Bosons with frustrated hopping on the face-centred cubic lattice at filling 2/3

Each site of the infinite face-centred cubic lattice holds any number of bosons, n = b†b. A site has 12 neighbours.
H = Σ_⟨ij⟩ K_ij + Σ u_i, with K_ij = b_i†b_j + h.c. and u = 30n(n − 1).
Bound e, the lowest energy per site at mean density ⟨n⟩ = 2/3.

Bounds and percentage ranges are rounded outwards (lower ends down, upper ends up), and the tail's coefficients down. Gaps and other percentages come from the printed numbers.

Anderson's bound writes H as a sum of overlapping cluster Hamiltonians h, each at least its lowest level. A chemical potential handles the density: replacing u by v = u − 3.58n shifts e by −179/75. Each h conserves N = Σ n, so small N can be diagonalized (levels at or near the minimum are rounded down, to certified floors). For the tail of large N, h is bounded by a sum of one-site floors, since ±K_ij ≤ n_i + n_j.
A bond has h = K₁₂ + (1/12)(v₁ + v₂). On |0, 2⟩, |1, 1⟩, |2, 0⟩ it is [1321/300, √2, 0; √2, −179/300, √2; 0, √2, 1321/300]. For N = 0…2 the lowest levels are 0, −1.2984, −1.2983. For whole n the floor is 2.5n² − 3.7984n ≥ 3n − 4.2984 on each end, so h ≥ 3N − 8.5968, which is at least 0.4032 from N = 3 on. So e ≥ 179/75 + 6 × (−1.2984) ≥ −5.404.

Trial states bound e from above. The best Gutzwiller product of one-site states that was found has probabilities P(0), P(1), … ≈ 0.335, 0.663, 0.002, <0.001, … with |⟨b⟩| = 0.52; its phases are optimized over a 2-site cell. From its unrounded amplitudes, on-site energy 0.094 and hopping −1.069 give e ≤ −0.975. Products of clusters of 2 sites, holding 1/12 of the bonds, give −0.997. Those of 3 and 1 sites, holding 1/8 of the bonds, give −1.003. Those of 4 sites, holding 1/4 of the bonds, give −1.027.

In the table, a cluster's bonds first have equal weights within a class, each with its share of its ends. Then each u, n and bond gets its own weight. The chemical potential is optimized for every entry. Sectors up to the listed N are certified one by one. A 4-clique is four mutually bonded sites, and also counts as two triangles on one bond. Gaps from the reweighted bounds to −1.027 are relative to T = 1.14, the size of the hopping energy in the cluster product.
clusters | sites | N ≤ | states in the largest sector | e ≥ (equal) | e ≥ (reweighted) | gap | seconds
bonds | 2 | 24 | 25 | −5.404 | −5.404 | 384% | 0.09
pairs of adjacent bonds | 3 | 5 | 21 | −5.280 | −5.267 | 372% | 0.05
triangles | 3 | 5 | 21 | −2.358 | −2.358 | 117% | 0.03
4-cliques | 4 | 7 | 120 | −1.707 | −1.707 | 60% | 0.06
two triangles on one bond | 4, 4, 4 | 7 | 120 | −2.476 | −1.709 | 60% | 0.9

At the optimum the 4-site cluster has N = 2 and 4 with weights 0.67 and 0.33, and P(n) ≈ 0.338, 0.658, 0.004, <0.001, …, against 0.335, 0.663, 0.002, <0.001, … in the cluster product. Thus −1.707 ≤ e ≤ −1.027, and the Gutzwiller bound is too high by 4.5% to 65% of T.

With the hopping scaled by s, using reweighted 4-cliques:
s | e ≥ | Gutzwiller e ≤ | its largest |⟨b⟩|
1/4 | −0.364 | −0.227 | 0.48
1/2 | −0.777 | −0.465 | 0.49
3/4 | −1.228 | −0.714 | 0.50
5/4 | −2.209 | −1.249 | 0.53
3/2 | −2.729 | −1.536 | 0.54
2 | −3.811 | −2.153 | 0.57
As e is concave in s, the true hopping energy at s = 1 is at least (−3.811 + 1.027)/1 = −2.784 and at most (−1.027 + 0.364)/0.75 = −0.884.